Local energies of the spin-½ Heisenberg J₁–J₂ chain with a field along z

Each site n ∈ ℤ has a spin Sₙ of length ½ (ħ = 1), and

H = Σₙ [Sₙ·Sₙ₊₁ + Sₙ·Sₙ₊₂ − 0.5 Sᶻₙ].

Bound the ground-state energy per site, e, by Barta's inequality with Jastrow functions.

Bounds are rounded outwards (lower ones down, upper ones up), but a fraction's decimal after ≈ is rounded to the nearest. Gaps come from the printed bounds.

No pattern of turns by π about z, repeating every one or two sites, makes all off-diagonal elements negative. So replace each by minus its size, which gives an energy e′ ≤ e. The gaps below include e − e′. The ground state is then nonnegative, so for any ψ > 0, e′ is an average of the local energy Hψ/ψ per site over configurations, and at least its minimum.

For ψ = 1 the local energy is 0.25 on the repeated pattern ↑, 0.75 on ↓, −0.5 on ↑↓, −11/12 on ↑↑↓, −0.75 on ↑↓↓ and −1 on ↑↑↓↓, and a search of all patterns finds nothing lower than −1.

For ψ = Πₙ u^(2 (SᶻₙSᶻₙ₊₁ + SᶻₙSᶻₙ₊₂)), lowering Sᶻₙ and raising Sᶻₙ₊₁ multiplies ψ by u^(−2Sᶻₙ₋₂ + 2Sᶻₙ₊₃); lowering Sᶻₙ and raising Sᶻₙ₊₂, by u^(−2Sᶻₙ₋₂ − 2Sᶻₙ₋₁ + 2Sᶻₙ₊₃ + 2Sᶻₙ₊₄) (with the values before the move).

pattern | local energy | at u = 9/11
↑ | 0.25 | 0.2500
↓ | 0.75 | 0.7500
↑↓ | −0.5u⁻² | −0.7469
↑↑↓ | −0.25 − (2/3)u² | −0.6963
↑↑↓↓ | −0.25 − 0.75u² | −0.7521

Each piece of the local energy depends on at most seven consecutive spins, so a configuration is a path through overlapping words, and the lowest is a cycle. The table shows a few, including the lowest from a search of them all, the pattern ↑↑↓↓, so e ≥ −91/121 ≈ −0.7521.

A matrix-product state of bond dimension 32 gives e ≤ −0.489. Each row below optimizes one factor for every product of z components of its type, but for the conserved total, whose factor affects only ⟨H⟩. The factors printed above were simplified, so a row of the same type can do better. A gap is the distance to −0.489 as a fraction of |e| ≈ 0.489.

products | factors | e ≥ | gap | some lowest patterns | time
pairs, distance ≤ 1 | 1 | −0.968 | 98% | ↑↑↓, ↑↑↓↓ | 0.01 s
pairs, distance ≤ 2 | 2 | −0.75001 | 53% | ↑↓, ↑↑↓↓, ↑↑↑↓↓↓ | 0.01 s
pairs, distance ≤ 3 | 3 | −0.744 | 52% | ↑↑↓↑↓, ↑↑↑↓↓↓, ↑↑↑↑↓↓↓ | 0.02 s
pairs, distance ≤ 4 | 4 | −0.740 | 51% | ↑↑↓↑↓, ↑↑↑↓↓↓, ↑↑↑↑↓↓↓ | 0.02 s
pairs, distance ≤ 5 | 5 | −0.733 | 50% | ↑↑↓↓, ↑↑↑↑↓↓↓, ↑↑↓↑↓↑↓ | 0.07 s
pairs, distance ≤ 6 | 6 | −0.724 | 48% | ↑↓, ↑↑↑↑↓↓↓↓, ↑↑↑↑↑↓↓↓↓ | 0.4 s
degree ≤ 4, distance ≤ 4 | 14 | −0.728 | 49% | ↑↑↑↑↓↓↓, ↑↑↑↓↑↓↓, ↑↑↑↓↓↑↓ | 0.1 s
degree ≤ 4, distance ≤ 5 | 25 | −0.719 | 47% | ↑↑↓↑↑↓↓, ↑↑↓↑↓↑↓, ↑↑↑↑↑↓↓↓↓ | 0.6 s

So local energies and that state give −0.719 ≤ e ≤ −0.489. The lower bound comes from the optimized factors of the row “degree ≤ 4, distance ≤ 5”, by a separate certificate that is not printed. For comparison, locally translation-invariant density matrices on seven spins give e ≥ −0.523 (0.2 s), a gap of 0.034, which is 6.8 times narrower than the 0.230 of local energies. Altogether, with those density matrices, −0.523 ≤ e ≤ −0.489.